Young-diagram inequalities for an SU(3) strip with four sites, two pentagons and two hexagons per cell

For each n ∈ ℤ, the sites aₙ, bₙ, cₙ and dₙ have three states (colours), P swaps two sites, and

H = Σₙ [P(aₙ, bₙ) + P(bₙ, cₙ) + P(aₙ, dₙ) + P(dₙ, cₙ₊₁) + P(cₙ, aₙ₊₁) + P(dₙ, dₙ₊₁)].

Bound the ground-state energy per cell, e, in exact rationals.

Bounds and percentage ranges are rounded outwards (lower ends down, upper ends up), but values after ≈ are rounded to the nearest. The gap and percentages come from the printed bounds.

Averaged over n, let x = ⟨P(aₙ, bₙ) + P(bₙ, cₙ)⟩/2, y = ⟨P(aₙ, dₙ) + P(dₙ, cₙ₊₁)⟩/2, z = ⟨P(cₙ, aₙ₊₁)⟩ and u = ⟨P(dₙ, dₙ₊₁)⟩, so that e = 2x + 2y + z + u. A block here is two groups of sites, with one coupling inside each and one between them. The sum P(A) of all swaps in a group equals Σ(column − row) over the boxes of its Young diagram, which has at most three rows and is written by row lengths. The swaps across are P(A; B) = P(A ∪ B) − P(A) − P(B), and α⊗β → γ gives the diagrams of A, B and A ∪ B. A block's lowest level, averaged over its images under the lattice's symmetries, is a linear inequality on the means, and a linear program combines these.

Single bonds give x ≥ −1, y ≥ −1, z ≥ −1 and u ≥ −1, so e ≥ −2 − 2 − 1 − 1 = −6. Such blocks of three gain nothing in x, y, z and u alone.

Blocks of four sites:
- P(c₁, b₂, d₂; a₂) is least for [21]⊗[1] → [211], at −2 − 0 = −2, so x + y + z ≥ −2 (the last optimum had −3).
- P(a₁, c₂, d₂; d₁) is least for [21]⊗[1] → [211], at −2 − 0 = −2, so 2y + u ≥ −2 (was −3).
- P(d₁, a₂, d₃; d₂) is least for [21]⊗[1] → [211], at −2 − 0 = −2, so y + 2u ≥ −2 (was −3).
Then e = x + (x + y + z) + (1/3)(2y + u) + (1/3)(y + 2u) ≥ −1 − 2 − 2/3 − 2/3 = −13/3 ≈ −4.3333. An optimal point is x = −1, y = −2/3, z = −1/3, u = −2/3.

Blocks of five sites:
- P(d₁, a₂, c₃, d₃; d₂) is least for [22]⊗[1] → [221], at −2 − 0 = −2, tied with [31]⊗[1] → [311], so y + u ≥ −1 (was −4/3).
Then e = x + (x + y + z) + (y + u) ≥ −1 − 2 − 1 = −4. An optimal point is x = −1, y = 0, z = −1, u = −1. Such blocks of six gain nothing in x, y, z and u alone.

Bring in the uncoupled p = ⟨P(aₙ, cₙ)⟩, which must cancel in the end:
- P(c₁, b₂, c₂, d₂; a₂) is least for [22]⊗[1] → [221], at −2 − 0 = −2, tied with [31]⊗[1] → [311], so x + y + z + p ≥ −2.
- 2P(a₁, c₁; b₁) − P(a₁, c₁) is least for [11]⊗[1] → [111], at 2(−3 + 1) − (−1) = −3, tied with [2]⊗[1] → [21], so 4x − p ≥ −3.
Then e = (3/4)(x + y + z) + (1/4)(x + y + z + p) + (1/4)(4x − p) + (y + u) ≥ −3/2 − 1/2 − 3/4 − 1 = −15/4 = −3.75. An optimal point is x = −3/4, y = −1/4, z = −1, u = −3/4, p = 0.

All two-group blocks of up to six among nine consecutive sites (ordered a₁, b₁, c₁, d₁, a₂, …), with 20 unknowns, give e ≥ −3.6554 from 15 inequalities, a separate certificate that is not printed. The uncoupled p was picked with hindsight, by trying subsets of the means in this program's certificate.

From above, take products of antisymmetrized blocks. A swap is −1 inside one, and between blocks its mean is the chance of equal colours. Periods of 1, 2 and 3 cells were searched.
- Single sites, repeated every two cells: give colour 1 to a₁, c₁, b₂, colour 2 to b₁, d₁, a₂ and colour 3 to c₂, d₂. Then x = 0, y = 0, z = 0 and u = 0, so e ≤ 0.
- Pairs, repeated every two cells: antisymmetrize a₂b₂ in colours {1, 2}, c₂a₃ in colours {1, 3} and d₂c₃ in colours {1, 3}; give colour 2 to b₁, d₁. Then x = (2×0 − 1 + 1/4)/4 = −3/16, y = (2×0 + 1/4 − 1)/4 = −3/16, z = (1/4 − 1)/2 = −3/8 and u = 0, so e ≤ −9/8 = −1.125.
- Up to three sites, repeated every three cells: antisymmetrize a₁b₁d₁ in a singlet, c₁a₂b₂ in a singlet, c₂a₃b₃ in a singlet and d₂c₃d₃ in a singlet. Then x = (−3×1 + 3×1/3)/6 = −1/3, y = (−2×1 + 4×1/3)/6 = −1/9, z = (−2×1 + 1/3)/3 = −5/9 and u = (2×1/3 − 1)/3 = −1/9, so e ≤ −14/9 ≈ −1.5556.

Numerically, weighted clusters of 9 sites certify e ≥ −3.306 (0.3 s for the best cluster tried), and a matrix-product state of bond dimension 32 certifies e ≤ −2.679 (3 s). The gap between the rational bounds −3.6554 (from all two-group blocks) and −14/9 is 2.10, about 45% of the best upper bound's depth below the infinite-temperature energy of 2. By the numerical bounds, the rational lower bound's own error is 16 to 47% of that gap.

The matrix-product state has x = −0.619, y = −0.403, z = −0.362, u = −0.275 and p = 0.153 (uncertified).

With coupling J on the u bonds, e = 2x + 2y + z + Ju. Leaving out the uncoupled pairs, the inequalities above give:

J | optimal x, y, z, u | e ≥
0 to 1 | −1, −1, 0, 0 | −4
1 to 4 | −1, 0, −1, −1 | −3 − J